Heisenberg triangle of three spins with a uniform cavity mode

With Pauli matrices X, Y, Z, and no cut-off on the quanta, whose energy is the unit,
H = h + a†a + gV(a + a†), g = 0.5,
h = 0.25(X₁ + X₂ + X₃) + 0.25(X₁X₂ + Y₁Y₂ + Z₁Z₂ + X₁X₃ + Y₁Y₃ + Z₁Z₃ + X₂X₃ + Y₂Y₃ + Z₂Z₃),
V = Z₁ + Z₂ + Z₃.
Enclose the lowest energy E.

Bounds, which may include a small safety margin, are rounded outwards (lower ones down, upper ones up). Gaps come from the printed numbers.

h has the lowest level −1.000. With |A|² = A†A, dropping |a + gV|² leaves h − 0.25V² ≥ −1.617, where
V² = 3 + 2(Z₁Z₂ + Z₁Z₃ + Z₂Z₃).
The bound ignores the commutators
C = [h, V] = −0.5i(Y₁ + Y₂ + Y₃),
D = [V, C] = −X₁ − X₂ − X₃,
C†C = 0.75 + 0.5(Y₁Y₂ + Y₁Y₃ + Y₂Y₃).

Eigenstates have ⟨[H, Va]⟩ = ⟨(C − V)a − gV²⟩ = 0. Adding cg times this and its adjoint turns the square into |a + g(1 − c)V − gcC|², and leaves h − g²[(1 + c²)V² − c(1 − c)D + c²C†C]. Its lowest level, a lower bound on E for any c, is at least −1.613 at c = 0.02, −1.611 at 0.03, −1.611 at 0.05, −1.618 at 0.1 and −1.638 at 0.15 (near the best of eleven values tried, 7 ms in all). For c = 0.05 the operator is
h − 0.250625V² + 0.011875D − 0.000625C†C = −0.75234375 + 0.238125(X₁ + X₂ + X₃) + 0.25(X₁X₂ + X₁X₃ + X₂X₃) + 0.2496875(Y₁Y₂ + Y₁Y₃ + Y₂Y₃) − 0.25125(Z₁Z₂ + Z₁Z₃ + Z₂Z₃).

The adiabatic bound works with the coordinate q = (a + a†)/2 instead. The zero-point energy of an oscillator of frequency κ gives a†a ≥ (1 − κ²)q² − (1 − κ)/2, and what is left can be minimized at each q. The lowest level of h + qV is concave in q, so it lies above its chords, and its slope is at most 3 in size. At q = 0, ±0.25, …, ±1.75 it is at least −1.001, −1.104, −1.31, −1.622, −2.343, −3.075, −3.813, −4.554. With κ = 0.1 the worst piece is 0.615 − 2.952q + 0.99q² − 0.45, at q ≈ 1.491, so E ≥ −2.036. A finer and wider grid gives −2.035 at κ = 0.1, and a coherent state at q = 1.5 gives E ≤ −1.562.

Ritz gives −1.151 with 1 quantum, −1.173 with 2, −1.428 with 4 and −1.5678 with 8. From below, E ≥ x if every 8×8 pivot Fₙ = h + n − x − (n + 1)g²VFₙ₊₁⁻¹V is positive, where a completed square shows Fₙ ≥ n/2 for large n. With that and Ritz at 21 quanta, E is in [−1.5701928, −1.5701927] (30 ms). Relative to the shift from h's level (≈ 0.570) the gaps are 8.2% (square), 7.2% (commutator) and 82% (adiabatic).

uncertified means | h | V² | D | C†C
lowest level at c = 0 | 0.50 | 8.46 | 1.00 | 0.38
at c = 0.05 | 0.51 | 8.52 | 0.94 | 0.40
Ritz state, with ⟨a†a⟩ ≈ 2.2 | 0.61 | 8.77 | 0.57 | 0.74

As g varies, with the lower bounds on the left:
g | square | commutator (c) | adiabatic (κ) | E | coherent state
0.125 | −1.016 | −1.014 (0.2) | −1.031 (0.94) | [−1.011, −1.010] | −0.999
0.25 | −1.063 | −1.056 (0.2) | −1.114 (0.8) | [−1.043, −1.042] | −0.999
0.375 | −1.141 | −1.126 (0.2) | −1.272 (0.5) | [−1.097, −1.096] | −1.001
0.5 | −1.617 | −1.611 (0.05) | −2.035 (0.1) | [−1.571, −1.570] | −1.562
0.75 | −4.359 | −4.357 (0.02) | −4.828 (0.05) | [−4.342, −4.341] | −4.338
1 | −8.275 | −8.274 (0.01) | −8.764 (0.05) | [−8.267, −8.266] | −8.265